Two electrons in an elliptic quantum dot

Two electrons in a trap with frequencies 1 and 2 have the relative Hamiltonian H = p² + ¼[x² + 4y²] + λ/r on ℝ², in oscillator units, with λ = 6. E₁ ≤ E₂ ≤ … are its triplet levels that are even in x and odd in y.

Bounds, including ρ, are rounded outwards (lower ones down, upper ones up). Gaps come from the printed numbers.

At λ = 0, the levels (i + ½) + 2(j + ½), with i even and j odd, begin with 3.5 at (0, 1), 5.5 at (2, 1), 7.5 at (0, 3), 7.5 at (4, 1), 9.5 at (2, 3), 9.5 at (6, 1) and 11.5 at (0, 5). The tangent 6/r ≥ 9/2.35 − 3r²/2.35³ takes 0.92465 off each squared trap frequency, leaving modes 0.2745 and 1.7537. So E₁ ≥ 6.597 from 3.8298 + 0.5 × 0.2745 + 1.5 × 1.7537 and E₂ ≥ 7.146 from 3.8298 + 2.5 × 0.2745 + 1.5 × 1.7537.

Trial functions are rᵏ sin lθ exp(−0.35r²), with θ the angle from the x axis and |l| ≤ k ≤ D. H sends rᵏ to (l² − k²)rᵏ⁻² + λrᵏ⁻¹ + (1.4k + 1.4)rᵏ + (0.51 − 0.75 cos²θ)rᵏ⁺², and between l = 1, 3 and 5, cos²θ has diagonal 1/4, 1/2, 1/2 and couplings 1/4 and 1/4.

Levels rise with λ, and if Eₙ₊₁ ≥ ρ, a state with mean η < ρ and variance σ² proves Eₙ ≥ η − σ²/(ρ − η). So start from E₇ ≥ 11.5, and raise λ while the Ritz value of E₆ (D = 28) stays under that.
λ | Ritz values just below η | η − σ²/(ρ − η) | from here on
4.3 | 7.61, 9.20, 10.06, 10.98 | 11.4303 − (1.4×10⁻⁹)/(11.5 − 11.4303) | E₆ ≥ 11.43
5.5 | 6.98, 8.18, 9.66, 10.66 | 11.3863 − (2.2×10⁻⁹)/(11.43 − 11.3863) | E₅ ≥ 11.386
6 | 7.22, 8.42, 9.86 | 10.8954 − (9.5×10⁻¹¹)/(11.386 − 10.8954) | E₄ ≥ 10.895

At λ = 6, take ρ = 10.895. On the lowest three Ritz vectors, each negative eigenvalue μ of H − ρ against (H − ρ)² gives one of Lehmann's lower bounds ρ + 1/μ, from E₃ down. E₁'s gap is relative to its Coulomb shift 3.72.
D | functions | E₃ | E₂ | E₁ | σ² for E₁ | gap | time
4 | 6 | [8.39, 11.00] | [7.17, 9.06] | ≤ 7.375 | 0.45 | – | 8 ms
6 | 12 | [8.84, 10.34] | [7.75, 8.57] | [7.14, 7.25] | 0.13 | 3.0% | 10 ms
8 | 20 | [9.32, 10.00] | [8.34, 8.45] | [7.2193, 7.2273] | 0.022 | 0.22% | 10 ms
12 | 42 | [9.822, 9.859] | [8.4206, 8.4221] | [7.224636, 7.224694] | 0.00021 | 0.0016% | 20 ms
16 | 72 | [9.85484, 9.85537] | [8.4217566, 8.4217663] | [7.22467852, 7.22467878] | 9.4×10⁻⁷ | 7.0×10⁻⁶% | 40 ms
24 | 156 | [9.855331410, 9.855331428] | [8.421764961, 8.421764962] | [7.224678733, 7.224678734] | 7.5×10⁻¹² | 2.7×10⁻⁸% | 0.10 s
Neither 5.5 nor 7.146 could have served as Temple's ρ for E₁. E₁'s trial state has weights 0.6148, 0.3320, 0.0485, 0.0044, 0.0003 in l = 1, 3, 5, 7, 9, and under 0.0001 in each other l.